Stretching zero-point energy of oxalyl fluoride

Consider the 5 bonds of oxalyl fluoride (SMILES O=C(F)C(=O)F), with the dihedral O–C–C–O near 180°, leaving out all other motion: 1 is C–C (1.537 Å, a = 1.89 Å⁻¹); 2 and 3 are C–O (1.181 Å, a = 2.28 Å⁻¹); 4 and 5 are C–F (1.327 Å, a = 2.25 Å⁻¹). With Δrᵢ a bond's extension and aᵢ its Morse parameter, let xᵢ = aᵢΔrᵢ ∈ ℝ, pᵢ = −i∂/∂xᵢ and yᵢ = 1 − exp(−xᵢ). Wilson's kinetic matrix and B3LYP/def2-SVP force constants, rounded and without couplings under 0.4%, give symmetric matrices g and f. In cm⁻¹, H = p·gp + y·fy, with

p·gp = 10p₁² + 12.8(p₂² + p₃²) + 11.6(p₄² + p₅²) − 7.1(p₁p₂ + p₁p₃) − 4.1(p₁p₄ + p₁p₅) − 8.1(p₂p₄ + p₃p₅),
y·fy = 29000y₁² + 76000(y₂² + y₃²) + 32000(y₄² + y₅²) + 6200(y₁y₂ + y₁y₃) + 3900(y₁y₄ + y₁y₅) + 660y₂y₃ + 13000(y₂y₄ + y₃y₅) + 1500(y₂y₅ + y₃y₄) + 790y₄y₅.

Bound its lowest eigenvalue E. All claims are about this model, not about experiment.

Bounds, including any figure marked "at least", are rounded outwards (lower ones down, upper ones up); within lower bounds, ε and d·η/2 are rounded up. The percentages below come from the printed numbers.

Uncoupled, each bond would be a Morse oscillator with energy √(gᵢᵢfᵢᵢ) − gᵢᵢ/4, in all 536.016 + 2·983.106 + 2·606.362 = 3714.952. Since |2gᵢⱼpᵢpⱼ| ≤ ε(gᵢᵢpᵢ² + gⱼⱼpⱼ²) for ε = |gᵢⱼ|/√(gᵢᵢgⱼⱼ), and likewise for f, paying for the cross terms leaves the shares (−0.01, 0.353, 0.353, 0.476, 0.476) of the gᵢᵢ and (0.736, 0.78, 0.78, 0.774, 0.774) of the fᵢᵢ. With a share that is negative, this way of separating the bonds gives no useful bound.

Completing a square with any vector field F(x) gives p·gp ≥ div F − F·g⁻¹F. Take F = N(y − η) for a matrix N with diagonal d, so that div F = Σdᵢ(1 − yᵢ), and put η = f⁻¹d/2. What remains is a quadratic form, and

E ≥ tr N − d·η/2 whenever f − Nᵀg⁻¹N ⪰ 0.

For N = diag(219.2, 661.6, 661.6, 404.5, 404.5) that matrix has the pivots 21100, 25800, 20800, 7800, 28.0, and E ≥ 2351.4 − 4.86. The choice N = √(gf) makes the matrix vanish. Its trace is half the sum of the harmonic frequencies 755.9, 1135.6, 1254.8, 1965.9, 1987.6, which before their rounding is at least 3549.88. It has d = (482.04, 959.00, 959.00, 574.92, 574.92) and η = (0.00619, 0.00534, 0.00534, 0.00731, 0.00731), whose unrounded values give d·η/2 ≤ 10.81.

From above, take the product of exp(−bᵢ(1 − mᵢ)xᵢ + bᵢyᵢ), with b = (53.85, 77.06, 77.06, 52.52, 52.52) and means ⟨y⟩ = m = (0.00708, 0.00544, 0.00544, 0.00776, 0.00776). Its energy is 1852.85 (kinetic) + 1852.80 (variances) + 12.00 (m·fm). Ritz's method multiplies it by polynomials in y. Each distance below is to the best opposite bound, 3539.07 or 3539.65, relative to the anharmonic correction 10.81.

method | bound | distance | time
N diagonal | ≥ 2346.54 | 11000% | 30 ms
N on bonds that meet (17 entries) | ≥ 3520.5 | 177% | 40 ms
N full (25 entries) | ≥ 3539.07 | 5.4% | 10 ms
degree 0 (1 function) | ≤ 3717.7 | 1650% | 30 ms
degree 2 (21 functions) | ≤ 3561.6 | 208% | 30 ms
degree 4 (126 functions) | ≤ 3542.8 | 35% | 40 ms
degree 6 (462 functions) | ≤ 3540.2 | 10% | 50 ms
degree 8 (1287 functions) | ≤ 3539.72 | 6.0% | 80 ms
degree 12 (6188 functions) | ≤ 3539.65 | 5.4% | 300 ms

So 3539.07 ≤ E ≤ 3539.65 for oxalyl fluoride, and the uncoupled value is too high by at least 170.

Forcing some entries of N to zero, and maximizing its trace again, shows what the 5 kinds of pair with the largest |NᵢⱼNⱼᵢ| are worth; the loss is the fall in the lower bound. Couplings are relative to the geometric mean of the diagonal, and the correlation of the y's is the Ritz state's.

pairs | bonds | in g | in f | correlation | loss
(1,2) (1,3) | C–C, C–O | −0.314 | 0.066 | −0.191 | 300
(2,4) (3,5) | C–O, C–F | −0.332 | 0.132 | −0.231 | 350
(1,4) (1,5) | C–C, C–F | −0.190 | 0.064 | −0.151 | 160
(2,3) | C–O, C–O | 0 | 0.004 | −0.002 | 3.1
(4,5) | C–F, C–F | 0 | 0.012 | −0.008 | 1.3

Gaps and ratios use the printed bounds unless stated. Intermediate decimals and uncertified values are each rounded from full precision. The final lower bound is that of the full N, kept to eight decimals.